Weighted Anderson clusters for the spin-½ Heisenberg four-leg ladder

Each cell n ∈ ℤ has spins aₙ, bₙ, cₙ and dₙ of length ½ (ħ = 1), and

H = Σₙ [aₙ·aₙ₊₁ + bₙ·bₙ₊₁ + cₙ·cₙ₊₁ + dₙ·dₙ₊₁ + 2 (aₙ·bₙ + bₙ·cₙ + cₙ·dₙ)].

Bound the ground-state energy per cell, e, by sharing each coupling among its copies in a finite cluster, equally and then optimally.

Gaps and percentage ranges come from the printed, rounded bounds, and the ranges are rounded outwards (lower ends down, upper ends up).

If the translates of K add up to H, then e is at least K's lowest level. All bounds are verified and rounded outwards. On the consecutive sites c₁, d₁, a₂, b₂, c₂, d₂, a₃, b₃ (written c₁…b₃), equal shares give

K = a₂·a₃ + b₂·b₃ + c₁·c₂ + d₁·d₂ + a₂·b₂ + a₃·b₃ + 2 b₂·c₂ + c₁·d₁ + c₂·d₂.

The sectors of K begin at −4.3875 for total spin 0 (14 multiplets), −3.843 for 1 (28), −2.463 for 2 (20), −0.747 for 3 (7) and 2.5 for 4 (1). The lowest is a root of 16λ⁴ + 80λ³ − 16λ² − 260λ − 5. So e ≥ −4.388.

The lowest multiplet has ⟨a₂·b₂⟩ = −0.40 and ⟨a₃·b₃⟩ = −0.50; ⟨c₁·d₁⟩ = −0.50 and ⟨c₂·d₂⟩ = −0.40. To first order, moving part of a positive coupling to a copy with a higher mean raises the level. Optimizing and rounding gives

K = a₂·a₃ + b₂·b₃ + c₁·c₂ + d₁·d₂ + 2 a₂·b₂ + 2 b₂·c₂ + 2 c₂·d₂.

The sectors of K begin at −4.296 for total spin 0, −4.017 for 1, −3.482 for 2, −1.486 for 3 and 2.5 for 4. So e ≥ −4.296.

Matrix-product states of bond dimension χ give e ≤ −3.346 (χ = 2), −3.509 (χ = 4), −3.676 (χ = 8), −3.725 (χ = 16), −3.731 (χ = 32) and −3.732 (χ = 48). For 10 of the 24 clusters tried, picked by their results, the table has the lower bound with equal shares, that level's total spin, and the bound with optimized shares. A gap is the distance to −3.732 as a fraction of |e| ≈ 3.732.

cluster | spins | states | equal shares | total spin | gap | optimized | gap | time
a₁…d₂ | 8 | 256 | −4.294 | 0 | 15% | −4.294 | 15% | 0.01 s
a₁…a₃ | 9 | 512 | −4.119 | ½ | 10% | −4.104 | 10% | 0.07 s
a₁…b₃ | 10 | 1024 | −4.175 | 0 | 12% | −4.052 | 8.6% | 0.2 s
b₁…c₃ | 10 | 1024 | −4.195 | 0 | 12% | −4.063 | 8.9% | 0.2 s
c₁…d₃ | 10 | 1024 | −4.175 | 0 | 12% | −4.052 | 8.6% | 0.2 s
d₁…a₄ | 10 | 1024 | −3.968 | 1 | 6.3% | −3.952 | 5.9% | 0.1 s
c₁…a₄ | 11 | 2048 | −4.014 | ½ | 7.6% | −3.915 | 4.9% | 0.2 s
b₁…a₄ | 12 | 4096 | −3.928 | 1 | 5.3% | −3.847 | 3.1% | 0.3 s
a₁…a₄ | 13 | 8192 | −3.911 | ½ | 4.8% | −3.828 | 2.6% | 0.7 s
d₁…a₅ | 14 | 16384 | −3.887 | 0 | 4.2% | −3.821 | 2.4% | 2 s

So −3.821 ≤ e ≤ −3.732. The lower bound comes from the row d₁…a₅, whose shares are listed below. Optimized, b₁…a₄ already beats the −3.887 of 14 spins with equal shares. On c₁…a₄ optimizing gains 0.099. With the rest kept equal, reweighting aₙ·aₙ₊₁, cₙ·cₙ₊₁ and dₙ·dₙ₊₁ alone recovers 5% of the unrounded gain; aₙ·bₙ, bₙ·cₙ and cₙ·dₙ alone, 98% (separate gains need not add up).

On d₁…a₅, the rounded shares below, listed from left to right, prove e ≥ −3.821. At the optimum, some state of the lowest level gives all copies of a term one mean. The means are uncertified.

term | copies' means at equal shares | new shares | common mean at the optimum | trial state
aₙ·aₙ₊₁ | −0.36, −0.28, −0.42 | 0.35, 0.49, 0.16 | −0.312 | −0.266
bₙ·bₙ₊₁ | −0.28, −0.30 | 0.49, 0.51 | −0.261 | −0.216
cₙ·cₙ₊₁ | −0.30, −0.28 | 0.51, 0.49 | −0.261 | −0.216
dₙ·dₙ₊₁ | −0.42, −0.28, −0.36 | 0.16, 0.49, 0.35 | −0.312 | −0.266
aₙ·bₙ | −0.53, −0.47, −0.46 | 0.18, 1.42, 0.4 | −0.507 | −0.538
bₙ·cₙ | −0.33, −0.30, −0.33 | 0.24, 1.52, 0.24 | −0.322 | −0.308
cₙ·dₙ | −0.46, −0.47, −0.53 | 0.4, 1.42, 0.18 | −0.507 | −0.538

The classical energy is −2.5, so fluctuations deepen it by 49.2 to 52.9%. Linear spin-wave theory gives −3.5317, above [−3.821, −3.732].

With coupling J on aₙ·bₙ, bₙ·cₙ and cₙ·dₙ, the cluster c₁…b₃ has these rounded best shares. The upper bounds use χ ≤ 16.

J | equal-share bound | shares of aₙ·bₙ | cₙ·dₙ | e ≥ | e ≤
0.5 | −3.079 | 0.5, 0 | 0, 0.5 | −3.079 | −1.976
1 | −3.343 | 1, 0 | 0, 1 | −3.335 | −2.451
3 | −5.824 | 3, 0 | 0, 3 | −5.583 | −5.181
4 | −7.414 | 4, 0 | 0, 4 | −7.013 | −6.710